Moment bounds for a linear bridge between formally t₂g¹ and t₂g² ions

The cluster has eight orbitals and seven electrons, with model parameters in eV:
- ion A: orbitals xz, yz and xy at ε = 0.8, with xz raised by 1; U = 4, J = 0.6
- ligand L: orbitals x and y at ε = 0; no interaction
- ion B: orbitals xz, yz and xy at ε = −1.9, with yz raised by 1; U = 4, J = 0.6
Each atom has Σ εᵢnᵢ + U Σ nᵢ↑nᵢ↓, plus Kanamori's (U − 5J/2)nᵢnⱼ − 2J Sᵢ·Sⱼ + J(c†ᵢ↑c†ᵢ↓cⱼ↓cⱼ↑ + h.c.) for each pair of its orbitals. The hopping −t Σσ (c†ᵢσ cⱼσ + h.c.) has t = 0.7 for A(xz)–L(x), A(yz)–L(y), B(xz)–L(x) and B(yz)–L(y).

E(S) is this finite model's lowest energy with total spin S, measured from −0.8 eV, the rounded minimum without hopping. Do high-degree operators on single atoms or bilinears between atoms give the better lower bound?

Bounds are rounded outwards (lower ones down, upper ones up). Gaps and percentages come from the printed numbers, and those marked ≤ are rounded up.

Writing n(s) for n electrons with spin s, the interacting atoms have these lowest energies at and near their fillings:
- A: 0(0) at 0; 1(1/2) at 0.8; 2(0) at 5; 2(1) at 3.8
- B: 1(1/2) at −1.9; 2(0) at −0.4; 2(1) at −1.6; 3(1/2) at 3.134; 3(3/2) at 1.9

Without hopping, a lowest state has 1(1/2) on A, 4(0) on L and 2(1) on B, at 0.8 − 1.6. With it, numerical eigenvectors give E(1/2) ≤ −0.8186, E(3/2) ≤ −0.8204, E(5/2) ≤ 2.5857 and E(7/2) ≤ 6.4204. For certified lower bounds we minimize ⟨H⟩ over symmetric moments that make ⟨X†Y⟩ positive semidefinite for X and Y in one list for the whole cluster, in a state annihilated by Σnᵢ − 7, by the total Sᶻ − S and S⁺, and by operators that lead to an impossible sector. The list always has 1, c, c† and the bilinears within each atom.

One route adds the bilinears between atoms, which gives the D, Q and G conditions. The other makes each interacting atom's density matrix positive, and adds the spin-½ parts of its cubic operators c†cc and quintic ones c†c†ccc, with adjoints, in which just one orbital, a hopping one, appears an odd number of times. For example, with A's orbitals numbered in order, the commutator of c₁↑ with that atom's energy is 1.8c₁↑ + 4n₁↓c₁↑ + 2.2n₂↑c₁↑ + 2.8n₂↓c₁↑ − 0.6S⁻₂c₁↓ + 0.6c†₁↓c₂↓c₂↑ + 2.2n₃↑c₁↑ + 2.8n₃↓c₁↑ − 0.6S⁻₃c₁↓ + 0.6c†₁↓c₃↓c₃↑. Sets that were too large or didn't converge for S = 3/2 are left out.

constraints | moments for each S | seconds | E(1/2) ≥ | E(3/2) ≥ | gap/|E(3/2)|
atomic density matrices | 378, 378 | 0.5 | −0.957 | −0.930 | 13%
those + cubic | 686, 686 | 1.4 | −0.8668 | −0.8240 | 0.44%
those + cubic + quintic | 3498, 3498 | 40 | −0.8608 | −0.8218 | 0.17%
DQG | 678, 678 | 1.4 | −0.8260 | −0.8226 | 0.27%
DQG + atomic density matrices | 798, 798 | 1.9 | −0.8259 | −0.8225 | 0.26%

For the quartet, which hopping takes down to −0.820 eV, DQG leaves 1.6 times the gap that the atomic route does. The trial states put the doublet 1.8 meV above the quartet, but the best bracket on E(1/2) is 7.3 meV wide, so the table doesn't prove that order. These are some uncertified optimal moments for S = 3/2, each rounded on its own, where a hop is Σσ (c†c + h.c.).

mean of | first row | with cubic | DQG | last row | trial state, symmetrized
electrons in A(xz) | 0.072 | 0.050 | 0.049 | 0.049 | 0.048
electrons in A(yz) | 0.165 | 0.073 | 0.071 | 0.071 | 0.070
electrons in A(xy) | 0.960 | 0.998 | 1.000 | 1.000 | 1.000
electrons in L(x) | 1.907 | 1.933 | 1.934 | 1.934 | 1.935
electrons in L(y) | 1.858 | 1.878 | 1.878 | 1.879 | 1.880
electrons in B(xz) | 1.000 | 1.016 | 1.017 | 1.017 | 1.017
electrons in B(yz) | 0.069 | 0.052 | 0.052 | 0.052 | 0.051
electrons in B(xy) | 0.970 | 1.000 | 1.000 | 1.000 | 1.000
spin squared on A | 0.996 | 0.863 | 0.861 | 0.861 | 0.859
spin squared on B | 2.066 | 2.036 | 2.037 | 2.036 | 2.035
hop A(xz)–L(x) | 0.669 | 0.605 | 0.600 | 0.600 | 0.598
hop A(yz)–L(y) | 0.754 | 0.720 | 0.717 | 0.717 | 0.715
hop L(x)–B(xz) | 0.402 | 0.276 | 0.274 | 0.274 | 0.272
hop L(y)–B(yz) | 0.687 | 0.613 | 0.612 | 0.611 | 0.609
spin product of A and B | 0.390 | 0.486 | 0.505 | 0.505 | 0.505

Scaling every hopping changes the comparison as follows.

S | factor | E(S) ≤ | with cubic | gap | DQG | gap
1/2 | 0.25 | −0.05491 | −0.0567 | 3.3% | −0.05516 | 0.46%
1/2 | 0.5 | −0.2162 | −0.2251 | 4.1% | −0.2176 | 0.65%
1/2 | 2 | −2.8245 | −3.057 | 8.2% | −2.8529 | 1.0%
1/2 | 4 | −8.5329 | −9.317 | 9.2% | −8.5975 | 0.76%
3/2 | 0.25 | −0.054926 | −0.054941 | ≤0.03% | −0.054961 | 0.064%
3/2 | 0.5 | −0.21633 | −0.21657 | 0.11% | −0.21660 | 0.12%
3/2 | 2 | −2.8458 | −2.8831 | 1.3% | −2.8551 | 0.33%
3/2 | 4 | −8.6552 | −8.854 | 2.3% | −8.6712 | 0.18%